The order of the low levels of Li₂H₂⁶⁺ (line, R = 0.8 bohr)

Two electrons move in the continuum around fixed nuclei: Li(1), Li(2), H(1) and H(2) lie on a line in that order, with spacing R, where R = 0.8. In atomic units Ĥ = h₁ + h₂ + 1/r₁₂, with h = −∇²/2 − 3/r_Li(1) − 3/r_Li(2) − 1/r_H(1) − 1/r_H(2). Energies omit the nuclear repulsion, 1/0.8 + 3/0.8 + 9/0.8 + 2·3/1.6 + 3/2.4 = 21.25. The point group is C∞v, of whose rotations about the z axis only multiples of 45° are used to sort the states. Levels are numbered 1¹Σ⁺, 2¹Σ⁺, … in each sector. How much of their order can be proved?

Bounds are rounded outwards (lower ones down, upper ones up). Gaps come from the printed numbers.

The states of h below −2.5 are counted by the eigenvalues above 1 of its Birman–Schwinger kernel. Expanding that in 1540 Sturmians, with a bound on the rest, shows that eigenvalue number 15 is at most 0.964, so there are only 14: 6×σ + 3×π + δ. Gaussian orbitals |i⟩ approximate those, and 5×σ + 3×π + δ more allow for correlation. Bounds on their residuals prove h ≥ Σ eᵢ|i⟩⟨i| − 2.5(1 − P), where P projects on all 27. These are the main ones used below, with their radius about the centre of charge, their mean inverse distance from each kind of centre (which shows where they sit) and their e:

orbital | √⟨r²⟩ | ⟨1/r_Li(1)⟩ | ⟨1/r_Li(2)⟩ | ⟨1/r_H(1)⟩ | ⟨1/r_H(2)⟩ | e
1σ | 0.632 | 2.01 | 2.62 | 1.00 | 0.55 | −10.584
2σ | 0.862 | 2.38 | 1.87 | 1.07 | 0.56 | −7.766
3σ | 1.29 | 0.77 | 1.22 | 1.59 | 1.22 | −5.081
1π | 1.10 | 1.03 | 1.17 | 0.81 | 0.53 | −4.954
4σ | 1.6 | 0.93 | 0.81 | 0.70 | 0.60 | −3.831
2π | 1.6 | 0.77 | 0.76 | 0.79 | 0.62 | −3.320
5σ | 1.9 | 0.82 | 0.79 | 0.72 | 0.55 | −3.239

Without repulsion a configuration has its bare energy, the sum of its e. A state with an electron outside P is only known to lie above −10.584 − 2.5 = −13.084, a ceiling on every bound from these orbitals. Bazley's projection restores part of the repulsion: by Cauchy–Schwarz, 1/r₁₂ is at least the operator that is (Q r₁₂ Q)⁻¹ on a set Q of configurations and 0 elsewhere, so that replacement lowers every level. Here Q holds all 729 products, and the true Ĥ in the same space gives upper bounds (23 s). Each gap is relative to the level's distance below the one-electron ion at −10.581.

level | leading configuration (uncertified) | its bare energy | lower | upper | gap
1¹Σ⁺ | (1σ)² 98% | −10.584 − 10.584 = −21.168 | −19.559 | −19.452 | 1.2%
1³Σ⁺ | 1σ 2σ over 99% | −10.584 − 7.766 = −18.350 | −17.309 | −17.286 | 0.34%
2¹Σ⁺ | 1σ 2σ 96% | −10.584 − 7.766 = −18.350 | −16.672 | −16.527 | 2.4%
2³Σ⁺ | 1σ 3σ 98% | −10.584 − 5.081 = −15.665 | −14.896 | −14.880 | 0.37%
3¹Σ⁺ | 1σ 3σ 90% | −10.584 − 5.081 = −15.665 | −14.776 | −14.711 | 1.6%
1³Π | 1σ 1π 98% | −10.584 − 4.954 = −15.538 | −14.604 | −14.584 | 0.50%
1¹Π | 1σ 1π 97% | −10.584 − 4.954 = −15.538 | −14.458 | −14.409 | 1.3%
4¹Σ⁺ | (2σ)² 87% | −7.766 − 7.766 = −15.532 | −14.212 | −14.118 | 2.7%
3³Σ⁺ | 1σ 4σ 99% | −10.584 − 3.831 = −14.415 | −13.704 | −13.677 | 0.87%
5¹Σ⁺ | 1σ 4σ 93% | −10.584 − 3.831 = −14.415 | −13.638 | −13.570 | 2.3%
2³Π | 1σ 2π 98% | −10.584 − 3.320 = −13.904 | −13.222 | −13.189 | 1.3%
2¹Π | 1σ 2π 97% | −10.584 − 3.320 = −13.904 | −13.210 | −13.170 | 1.5%
4³Σ⁺ | 1σ 5σ 98% | −10.584 − 3.239 = −13.823 | −13.166 | −13.128 | 1.5%

The same calculation puts every other level at −13.115 or above, so exactly 5·1 + 2·2 + 4·3 + 2·6 = 33 states lie lower, counting each level's spin and spatial degeneracy. The proved order is 1¹Σ⁺ < 1³Σ⁺ < 2¹Σ⁺ < 2³Σ⁺ < 3¹Σ⁺ < 1³Π < 1¹Π < 4¹Σ⁺ < 3³Σ⁺ < 5¹Σ⁺ < {2³Π, 2¹Π} < 4³Σ⁺, with overlapping enclosures in braces.

Separate Temple–Lehmann bounds with correlated Gaussians narrow 1¹Σ⁺ to [−19.4591831, −19.4591264], 1³Σ⁺ to [−17.2880147, −17.2879223] and 1³Π to [−14.587870, −14.586939].

Where one configuration makes up at least half of both a triplet and a singlet of the same symmetry, the best of these enclosures test Hund's rule. The means are those of the pure configuration in each spin:

configuration | levels | ⟨r₁₂⟩ | ⟨1/r₁₂⟩ | singlet − triplet | lower level
1σ 2σ | 1³Σ⁺, 2¹Σ⁺ | 1.06, 0.696 | 1.08, 1.97 | [0.6159223, 0.7610147] | triplet
1σ 3σ | 2³Σ⁺, 3¹Σ⁺ | 1.46, 1.43 | 0.807, 1.01 | [0.104, 0.185] | triplet
1σ 1π | 1³Π, 1¹Π | 1.19, 1.06 | 0.984, 1.22 | [0.128939, 0.178870] | triplet
1σ 4σ | 3³Σ⁺, 5¹Σ⁺ | 1.54, 1.53 | 0.753, 0.846 | [0.039, 0.134] | triplet
1σ 2π | 2³Π, 2¹Π | 1.61, 1.60 | 0.735, 0.776 | [−0.021, 0.052] | undecided